Six-state clock model on the ruby lattice, with J₁, J₂, J₃ and J₄

The infinite ruby lattice has sites (−1,−1), (2,−1), (1,1), (3,1), (−1,2), (1,3), repeated with periods (5,0) and (0,5), with metric R² = x² + xy + y². Each site has an angle φ that is a multiple of 60°, and H = Σ 2J cos(φᵢ − φⱼ), counting each pair once, with couplings labelled by symmetry class.

class | R² | example | pairs per site
1 | 3 | (2,−1) to (1,1) | 1
2 | 4 | (1,1) to (3,1) | 1
3 | 7 | (4,−1) to (1,1) | 1
4 | 9 | (−2,1) to (1,1) | 1

Bound the ground-state energy per site, E₀, for (J₁, J₂, J₃, J₄) = (3, 1, 3, 2), (5, 1, −2, −2), (−8, −6, 2, 1) and (−3, 1, 1, −1).

With spatial averages C = ⟨2cos(φᵢ − φⱼ)⟩, the energy per site is E = J₁C₁ + J₂C₂ + J₃C₃ + J₄C₄. An inequality that holds in every state of a small cluster can be averaged over all the cluster's symmetry images. That makes it a linear constraint on these moments in any configuration, periodic or not. Below, a, b, c, … are the values on a cluster's sites, in order, and brackets give the classes of their pairs. Each step adds a constraint that the last optimum violates, and minimizes E again. The steps were picked from a wider search, with the final certificate known.

For (3, 1, 3, 2), E = 3C₁ + C₂ + 3C₃ + 2C₄. Term by term, E ≥ −18 at the moments (C₁, C₂, C₃, C₄) = (−2, −2, −2, −2).
On the right triangle a (2,−1), b (1,1), c (3,1) [ab in class 1; bc in 2; ac in 3], with [ab] for 2cos(a − b), [ab] + 2[ac] + [bc] ≥ −4 in all 6³ states, so L₁ = 4 + C₁ + C₂ + 2C₃ ≥ 0. It was −4 at the last optimum; now linear programming gives E ≥ −14 at (−2, 2, −2, −2).
On the triangle a (−2,1), b (1,1), c (−1,2) [ac, bc in 1; ab in 4], 2[ab] + 3[ac] + 3[bc] ≥ −8 in all 6³ states, so L₂ = 4 + 3C₁ + C₄ ≥ 0. It was −4; now E ≥ −34/3 at (−2/3, 2/3, −2, −2).
On (1,−2), (−2,1), (1,1) [all pairs in class 4], [ab] + [ac] + [bc] ≥ −3 in all 6³ states, so L₃ = 1 + C₄ ≥ 0. It was −1; now E ≥ −10 at (−1, 1, −2, −1).
On a (2,−1), b (3,1), c (−1,2), d (1,3) [bd in 2; ab, cd in 3; ac in 4], 2[ab] + [ac] − [bd] + 2[cd] ≥ −8 in all 6⁴ states, so L₄ = 8 − C₂ + 4C₃ + C₄ ≥ 0. It was −2; now E ≥ −29/3 at (−1, 1/3, −5/3, −1).
On the rectangle a (2,−1), b (4,−1), c (1,1), d (3,1) [ac, bd in 1; ab, cd in 2; ad, bc in 3], [ab] + [ac] + [ad] + [bc] + [bd] + [cd] ≥ −4 in all 6⁴ states, so L₅ = 2 + C₁ + C₂ + C₃ ≥ 0. It was −1/3; now E ≥ −46/5 at (−1, 3/5, −8/5, −1).
On a (2,−1), b (1,1), c (3,1), d (−1,2), e (1,3), add these lines, whose means follow the arrows:
  9([ab] + [bd]) → 18C₁
  3([bc] + [be]) − 7[ce] → −C₂
  11([ac] + [de]) → 22C₃
  11[ad] → 11C₄
Over 6⁵ states the least sum is −60, so L₆ = 60 + 18C₁ − C₂ + 22C₃ + 11C₄ ≥ 0. It was −24/5; now E ≥ −202/23 at (−1, 9/23, −32/23, −1).
On a cluster of 5 sites, optimized weights (not listed), checked on all 6⁵ states, give L₇ = 60 + 29C₁ + 2C₂ + 16C₃ + 13C₄ ≥ 0. It was −80/23; now E ≥ −618/71 at (−55/71, 25/71, −112/71, −1).
The certificate is E + 618/71 = (64/71)L₃ + (73/71)L₅ + (26/355)L₆ + (8/355)L₇, in which no term is negative. From above, a search of periodic cells suggests φ = 180° at (4,−6), (6,−4), (−2,1), (1,1); φ = 60° at (11,−2), (−7,1), (−4,1), (9,2), (1,8); φ = 300° at (4,−8), (13,−4), (7,−1), (−9,1), (3,1), (13,1), (7,4), (3,6), (−3,9); φ = 0° at (9,−8), (−1,−6), (7,−6), (9,−6), (1,−4), (3,−4), (11,−4), (−6,−3), (1,−2), (−11,−1), (−3,−1), (4,−1), (6,1), (−1,2), (−9,3), (−3,4), (−1,4), (9,4), (−7,6), (1,6), (11,6), (−4,8); φ = 240° at (2,−6), (−2,−4), (−11,−3), (4,−3), (9,−3), (−4,−2), (−8,−1), (−1,−1), (9,−1), (11,1), (−6,2), (1,3), (6,3), (11,3), (−8,4), (−6,4), (−4,6), (13,6), (−1,7), (4,7), (−9,8), (−1,9), (1,11); otherwise φ = 120°, with periods (20,−15), (5,15) (90-site cell). Per cell 2cos(φᵢ − φⱼ) sums to −72 over 90, 56 over 90, −126 over 90 and −75 over 90 pairs, and the moments are (−4/5, 28/45, −7/5, −5/6), so −618/71 ≤ E₀ ≤ −344/45. The gap, (64/71)·(1/6) + (73/71)·(19/45) + (26/355)·(451/90) + (8/355)·(433/90) = 3386/3195, comes from L₃ = 1/6, L₅ = 19/45, L₆ = 451/90 and L₇ = 433/90. The search did not close it.
Relative to the ordering energy (a uniformly random configuration’s energy minus this one’s), 344/45, the gap went 135%, 83%, 48%, 31%, 26%, 20%, 15%, 14%, and dropping one constraint widens it to 26% (L₃), 19% (L₅), 15% (L₆) or 15% (L₇). The simpler choice of φ = 300° at (−1,−1), (1,1); φ = 60° at (−3,−1), (3,1), (−3,4), (3,6); φ = 0° at (−1,−3), (4,−3), (1,3), (6,3); φ = 120° at (1,−2), (4,−1), (6,1), (−1,2), (−1,4), (1,6); otherwise φ = 240°, with periods (10,0), (0,10) (24-site cell) has moments (−3/4, 2/3, −3/2, −3/4), so the certificate's nonzero terms are L₃ = 1/4, L₅ = 5/12, L₆ = 55/12 and L₇ = 35/6, and it lies (64/71)·(1/4) + (73/71)·(5/12) + (26/355)·(55/12) + (8/355)·(35/6) = 955/852 above the lower bound.

For (5, 1, −2, −2), E = 5C₁ + C₂ − 2C₃ − 2C₄. With L₁ to L₇, E ≥ −20 at (−2, −2, 2, 2).
On (1,1), (3,1), (1,3) [all pairs in class 2], [ab] + [ac] + [bc] ≥ −3 in all 6³ states, so L₈ = 1 + C₂ ≥ 0. It was −1; now E ≥ −19 at (−2, −1, 2, 2).
On the sites of L₁, 2[ab] − [ac] − [bc] ≥ −4 in all 6³ states, so L₉ = 4 + 2C₁ − C₂ − C₃ ≥ 0. It was −1; now E ≥ −17 at (−2, −1, 1, 2).
The certificate is E + 17 = 3L₈ + 2L₉ + (2 + C₁) + 2(2 − C₄). Take φ = 300° where 4x − y ≡ 2, 14 mod 15; φ = 240° for 3, 6; φ = 180° for 4, 7; φ = 120° for 8, 11; φ = 60° for 9, 12; otherwise φ = 0° (18-site cell). Per cell 2cos(φᵢ − φⱼ) sums to −36 over 18, −18 over 18, 18 over 18 and 36 over 18 pairs, which matches the optimum, so E₀ = −17.
Relative to the ordering energy, 17, the gap went 18%, 12%, 0, and dropping one constraint reopens it to 18% (L₈) or 12% (L₉). For general couplings the multipliers are J₂ − J₃ on L₈, −J₃ on L₉, J₁ + 2J₃ on (2 + C₁) and −J₄ on (2 − C₄). Varying J₂ alone, the proof holds for J₂ ≥ −2. Below −2 the structure is beaten by φ = 240° where x ≡ 2, 4 mod 5; otherwise φ = 60° (6-site cell), with moments (−2, 2, −2, 2).

For (−8, −6, 2, 1), E = −8C₁ − 6C₂ + 2C₃ + C₄. With L₁ to L₉, E ≥ −63/2 at (2, 2, −5/4, −1).
On the sites of L₁, −2[ab] + [ac] − [bc] ≥ −4 in all 6³ states, so L₁₀ = 4 − 2C₁ − C₂ + C₃ ≥ 0. It was −13/4; now E ≥ −25 at (2, 2, 2, −1).
On the sites of L₂, 2[ab] − 3[ac] − 3[bc] ≥ −8 in all 6³ states, so L₁₁ = 4 − 3C₁ + C₄ ≥ 0. It was −3; now E ≥ −22 at (2, 2, 2, 2).
The certificate is E + 22 = 2L₁₀ + L₁₁ + (2 − C₁) + 4(2 − C₂). Take φ = 0° everywhere. Per cell 2cos(φᵢ − φⱼ) sums to 12 over 6, 12 over 6, 12 over 6 and 12 over 6 pairs, which matches the optimum, so E₀ = −22.
Relative to the ordering energy, 22, the gap went 43%, 14%, 0, and dropping one constraint reopens it to 36% (L₁₀) or 14% (L₁₁). For general couplings the multipliers are J₃ on L₁₀, J₄ on L₁₁, −J₁ − 2J₃ − 3J₄ on (2 − C₁) and −J₂ − J₃ on (2 − C₂). Varying J₃ alone, the proof holds for 0 ≤ J₃ ≤ 5/2.

For (−3, 1, 1, −1), E = −3C₁ + C₂ + C₃ − C₄. With L₁ to L₁₁, E ≥ −10 at (2, −1, −1, 2).
The certificate is E + 10 = 2L₈ + L₁₀ + (2 − C₁) + (2 − C₄). Take φ = 240° where x − y ≡ 0 mod 3; φ = 120° for 2; otherwise φ = 0° (18-site cell). Per cell 2cos(φᵢ − φⱼ) sums to 36 over 18, −18 over 18, −18 over 18 and 36 over 18 pairs, which matches the optimum, so E₀ = −10.
Relative to the ordering energy, 10, dropping one constraint reopens the gap to 20% (L₈) or 10% (L₁₀). As C₃ = −1 + L₈ + L₁₀ − 2(2 − C₁), any configuration within ε of E₀ has −1 − 2ε ≤ C₃ ≤ −1 + ε.

The searches whose results were kept took 2 s.